The ground-state spin of Fe₈ as a sulfide-bridged singly bridged double cubane

Sites 1, 2, 3, 6, 7, 8 are Fe³⁺ (s = 5/2); sites 4, 5 are Fe²⁺ (s = 2). H = Σ J Sᵢ·Sⱼ over 13 bonds (model values, cm⁻¹):
J = 400 on 1–2, 1–3, 2–3, 6–7, 6–8, 7–8
J = 250 on 1–4, 2–4, 3–4, 5–6, 5–7, 5–8
J = 100 on 4–5
Without diagonalizing, which total spin from 0 to 19 has the least energy E(S)? M is the total Sᶻ.

Bounds are rounded outwards (lower ones down, upper ones up) unless marked “about”. Differences and the percentage come from the printed bounds.

Lieb–Mattis fails on the loop 1–2–3–1, with its 3 antiferromagnetic bonds. A best collinear state turns 2, 3, 5, 6 down and frustrates 1–4, 2–3, 5–6, 7–8, for an energy −22900 + 2×7500 = −7900 and |M| = 0.

S(A) sums the spins on the sites A, and a ⊗ b → c gives the sizes of two spins and of their sum. In a coupled state Sᵢ acts as gᵢS(A) (projection theorem), with g = 1 at first. Joining A to B adds the energy K times the product S(A)·S(B), where K = Σ J gᵢgⱼ over the bonds between them:
  S₆ with S₇, 5/2 ⊗ 5/2 → 1: product (2 − 8.75 − 8.75)/2 = −7.75, K = 400, energy −3100; g scales by 1/2 and 1/2.
  S(6,7) with S₈, 1 ⊗ 5/2 → 3/2: product (3.75 − 2 − 8.75)/2 = −3.5, K = 2×400×(1/2) = 400, energy −1400; g scales by (2 − 3.5)/3.75 = −2/5 and 7/5.
  S₅ with S(6,7,8), 2 ⊗ 3/2 → 1/2: product (0.75 − 6 − 3.75)/2 = −4.5, K = 2×250×(−1/5) + 250×(7/5) = 250, energy −1125; g scales by (6 − 4.5)/0.75 = 2 and −1.
  S₁ with S₂, 5/2 ⊗ 5/2 → 3: product (12 − 8.75 − 8.75)/2 = −2.75, K = 400, energy −1100; g scales by 1/2 and 1/2.
  S(1,2) with S₃, 3 ⊗ 5/2 → 3/2: product (3.75 − 12 − 8.75)/2 = −8.5, K = 2×400×(1/2) = 400, energy −3400; g scales by (12 − 8.5)/3.75 = 14/15 and 1/15.
  S(1,2,3) with S(5,6,7,8), 3/2 ⊗ 1/2 → 2: product (6 − 3.75 − 0.75)/2 = 0.75, K = 0, energy 0; g scales by (3.75 + 0.75)/6 = 3/4 and 1/4.
  S(1,2,3,5,6,7,8) with S₄, 2 ⊗ 2 → 0: product (0 − 6 − 6)/2 = −6, K = 2×250×(7/20) + 250×(1/20) + 100×(1/2) = 237.5, energy −1425.
So min E ≤ −3100 − 1400 − 1125 − 1100 − 3400 − 1425 = −11550, with S = 0. A matrix-product state certifies E(0) ≤ −11603. Any sector with a lower bound above that is out.

Split H − 575M into solvable pieces, whose minima add up to a lower bound. M′ is a piece's own M:
  100 S₄·S₅ − 200M′ is least at 2 ⊗ 2 → 1: 100×(−5) − 200×1 = −700
  75 S(1,2,3)² − 200M′ is least at spin 1/2: 75×0.75 − 200×(1/2) = −43.75; likewise S(6,7,8)²
  125 S(1,2,3,4)² − 375M′ is least at spin 1/2: 125×0.75 − 375×(1/2) = −93.75; likewise S(5,6,7,8)²
Bonds in several pieces get their full J: 250 + 150 = 400 on 1–2 (and bonds equivalent by symmetry). The pieces' fields total 375 + 200 = 575 on every site. Subtract the squares' s(s+1) terms, 12000. The sum is −700 − 2×43.75 − 2×93.75 − 12000 = −12975, so at M = S, E(S) ≥ −12975 + 575S. That reaches −11603 at S ≈ 2.39, and excludes S ≥ 3.

A moment bound minimizes ⟨H⟩ requiring only ⟨O†O⟩ ≥ 0 for spin polynomials O of a given degree (at degree 3, scalars and vectors on connected sites), and that S² acts as S(S+1) in the moments used. Optimality adds two facts about a sector's lowest state: ⟨[H, Sᵢ·Sⱼ×Sₖ]⟩ = 0, and ⟨[O, [H, O]]⟩ ≥ 0 for O = Σ c Sᵢ·Sⱼ. Certified bounds on E(S) (costs are for S = 0), with a dash where one wasn't run:
S | multiplets | degree 1 (5 moments, <0.1 s) ≥ | degree 2 (37, <0.1 s) ≥ | + optimality (37, <0.1 s) ≥ | + degree 3 (111, 0.4 s) ≥ | trial ≤
0 | 2085 | −12038 | −11682 | −11679 | −11671 | −11603
1 | 6005 | −11882 | −11539 | −11537 | −11514 | −11482
2 | 9225 | −11570 | −11232 | – | – | –
The spins not listed are already excluded.

Degree 1 removes S = 2; degree 2 removes S = 1. E(0) is enclosed to 68 cm⁻¹ (0.59% of 11603). So the ground state has S = 0, as the collinear state suggests. The lowest level of another spin lies between −11514 + 11603 = 89 and −11482 + 11671 = 189 cm⁻¹ higher. In H − hM, no higher spin crosses before h = 89 cm⁻¹, about 95 T at g = 2 (0.9337 cm⁻¹ per tesla).

Uncertified, symmetrized ⟨Sᵢ·Sⱼ⟩ at S = 0 in the last relaxation (trial state in brackets), for one bond of each symmetry class: −3.98 (−3.75) on 1–2, −1.11 (−1.47) on 1–4, −4.57 (−3.98) on 4–5.